Cutting a C₁₄H₁₄ non-Kekulé diradical with one hexagon into fragments: lower bounds in the extended Hubbard model

The molecule is C₁₄H₁₄, with the SMILES [CH2]C(=C)C1=CC(=C)C(C=C)=C([CH2])C1=C. Its 14 carbons, numbered in that order, have one π orbital each, and the 14 bonds are 1–2–3, 4–5–6–7, 8–9–10, 11–12, 13–14, 2–4, 4–13, 6–8, 8–11 and 11–13. The Hamiltonian is H = −t Σ hᵢⱼ + U Σ nᵢ↑nᵢ↓ + V Σ (nᵢ − 1)(nⱼ − 1), where hᵢⱼ = Σσ (c†ᵢσ cⱼσ + h.c.) hops along a bond. Here t = 1, U = 4 and V = 1 on the bonds, so energies are in units of t.

We bound E₀, the lowest energy of this finite lattice model with 14 π electrons, using interacting pieces of at most six atoms.

Bounds are rounded outwards (lower ones down, upper ones up, after a tiny safety margin that can shift even round values). Gaps and percentages come from the printed numbers.

From above, the best determinant found, which breaks spin symmetry with |n↑ − n↓| up to 0.83, gives −7.844 and a matrix-product state of bond dimension 200 gives E₀ ≤ −8.977, with a hopping energy of −14.0. For a lower bound, put xᵢ = nᵢ − 1 and qᵢ = xᵢ²/2. Since Σxᵢ = 0, the on-site terms equal 4Σqᵢ. If H is cut into pieces, E₀ is at least the sum of their lowest eigenvalues, each taken over all electron numbers N and spins S (Anderson's bound).

Start with the stars (an atom and its neighbours). A piece that lies inside a larger one is dropped. Each term is shared equally among those of the eight pieces that contain it. Like pieces share a row.

piece | how many | N, S | energy ≥
−(h₁₂ + h₂₃) − (1/2)h₂₄ + 4(q₁ + q₃) + 2q₂ + q₄ + x₁x₂ + x₂x₃ + (1/2)x₂x₄ | 1 | 4, 1 | −1.9237
−(1/2)(h₂₄ + h₄₅ + h₄,₁₃) + 2q₂ + q₄ + (4/3)(q₅ + q₁₃) + (1/2)(x₂x₄ + x₄x₅ + x₄x₁₃) | 2 | 4, 1 | −1.2284
−(1/2)(h₄₅ + h₅₆) + q₄ + (4/3)(q₅ + q₆) + (1/2)(x₄x₅ + x₅x₆) | 1 | 3, 1/2 | −0.9948
−(1/2)(h₄,₁₃ + h₁₁,₁₃) − h₁₃,₁₄ + q₄ + (4/3)(q₁₁ + q₁₃) + 4q₁₄ + (1/2)(x₄x₁₃ + x₁₁x₁₃) + x₁₃x₁₄ | 3 | 4, 1 | −1.6921
−(1/2)h₈₉ − h₉,₁₀ + q₈ + 2q₉ + 4q₁₀ + (1/2)x₈x₉ + x₉x₁₀ | 1 | 3, 1/2 | −1.4043

So E₀ ≥ −1.9237 − 2×1.2284 − 0.9948 − 3×1.6921 − 1.4043 = −11.8559. The pieces' ground states disagree: ⟨h₅₆⟩ is 0.75 in {5, 6, 7, 8} but 1.23 in {4, 5, 6} (the symmetry-averaged trial state has 0.80), and ⟨q₄⟩ is 0.041 in {1, 2, 3, 4} but 0.204 in {2, 4, 5, 13} (the trial state has 0.146). Moving a little of a term to the piece where it contributes the higher energy raises the sum.

The next table tunes the shares, then adds a free-electron piece that spans the whole graph (its minimum is −Σ|one-electron levels|), and then lets overlapping pieces trade terms Sᵢ·Sⱼ, xᵢxⱼ and longer hops that cancel in the sum. A linking piece is a bond that those rings miss, with its neighbours if that makes at most six.

pieces | how many | atoms in each | equal | tuned | free piece | trades | gap/hopping energy | seconds
bonds | 14 | 2 | −22.19 | −21.87 | −14.62 | −14.62 | 40% | 2.7
stars | 8 | 3–4 | −11.86 | −9.99 | −9.99 | −9.98 | 7.2% | 3.2
connected triples | 20 | 3 | −14.31 | −12.68 | −12.08 | −12.04 | 22% | 5.9
hexagons with linking pieces | 6 | 4–6 | −11.56 | −9.83 | −9.83 | −9.75 | 5.5% | 17
connected sets of four | 32 | 4 | −14.49 | −9.99 | −9.99 | −9.91 | 6.7% | 39
bonds with all their neighbours | 8 | 5–6 | −12.00 | −9.65 | −9.65 | −9.50 | 3.7% | 40

For the bonds with all their neighbours, the three steps remove 78%, 0% and 5% of the equal shares' gap.

Here is a whole certificate on the bonds with all their neighbours, with the shares from the column “tuned” rounded. A piece's slack is its mean in the trial state less its bound.

piece | copies | N, S | energy ≥ | slack
−(h₁₂ + h₂₃) − 0.84h₂₄ − 0.35h₄₅ − 0.2h₄,₁₃ + 4(q₁ + q₃) + 3.96q₂ + 1.97q₄ + 0.14q₅ + 0.01q₁₃ + x₁x₂ + x₂x₃ + 0.73x₂x₄ + 0.11x₄x₅ + 0.35x₄x₁₃ | 1 | 6, 0 | −2.256 | 0.080
0.01(q₄ + q₅) | 1 | 2, 0 or 2, 1 | −0.001 | 0.004
−0.16h₂₄ − 0.28h₄₅ − 0.63h₄,₁₃ − 0.33h₁₁,₁₃ − 0.7h₁₃,₁₄ + 0.04q₂ + 1.94q₄ + 0.06q₅ − 0.09q₁₁ + 2.7q₁₃ + 2.86q₁₄ + 0.27x₂x₄ + 0.26x₄x₅ + 0.55x₄x₁₃ + 0.29x₁₁x₁₃ + 0.67x₁₃x₁₄ | 1 | 6, 0 | −1.458 | 0.106
−0.37h₄₅ − 0.99h₅₆ − 0.98h₆₇ − 0.63h₆₈ + 0.16q₄ + 3.79q₅ + 3.78q₆ + 3.93q₇ − 0.04q₈ + 0.63x₄x₅ + x₅x₆ + 0.98x₆x₇ + 0.26x₆x₈ | 1 | 5, 1/2 | −2.079 | 0.194
−0.17h₄,₁₃ − 0.22h₈,₁₁ − 0.34h₁₁,₁₂ − 0.36h₁₁,₁₃ − 0.3h₁₃,₁₄ − 0.08q₄ + 0.06q₈ + 1.55q₁₁ + 1.33q₁₂ + 1.38q₁₃ + 1.14q₁₄ + 0.1x₄x₁₃ + 0.15x₈x₁₁ + 0.41x₁₁x₁₂ + 0.47x₁₁x₁₃ + 0.33x₁₃x₁₄ | 1 | 5, 1/2 or 7, 1/2 | −0.940 | 0.051
−0.01h₅₆ − 0.02(h₆₇ + h₆₈) + 0.06q₆ + 0.07q₇ + 0.05q₈ + 0.02(x₆x₇ + x₆x₈) + 0.01(x₈x₉ + x₈x₁₁) | 1 | 5, 1/2 or 7, 1/2 | −0.042 | 0.009
−0.18h₆₈ − 0.84h₈₉ − 0.17h₈,₁₁ − h₉,₁₀ + 0.09q₆ + 1.99q₈ + 3.93q₉ + 4q₁₀ + 0.1q₁₁ + 0.39x₆x₈ + 0.67x₈x₉ + 0.34x₈x₁₁ + x₉x₁₀ | 1 | 5, 1/2 | −1.603 | 0.115
−0.17h₆₈ − 0.16h₈₉ − 0.61h₈,₁₁ − 0.66h₁₁,₁₂ − 0.31h₁₁,₁₃ + 0.07(q₆ + q₉) + 1.94q₈ + 2.44q₁₁ + 2.67q₁₂ − 0.09q₁₃ + 0.33x₆x₈ + 0.32x₈x₉ + 0.5x₈x₁₁ + 0.59x₁₁x₁₂ + 0.24x₁₁x₁₃ | 1 | 6, 0 | −1.286 | 0.130

So E₀ ≥ −2.256 − 0.001 − 1.458 − 2.079 − 0.940 − 0.042 − 1.603 − 1.286 = −9.665. The slacks add up to 0.689, which is this certificate's gap up to rounding, and 28% of that lies in the piece on {4, 5, 6, 7, 8}. The best entry in the table of all the cuts gives −9.50 ≤ E₀ ≤ −8.977.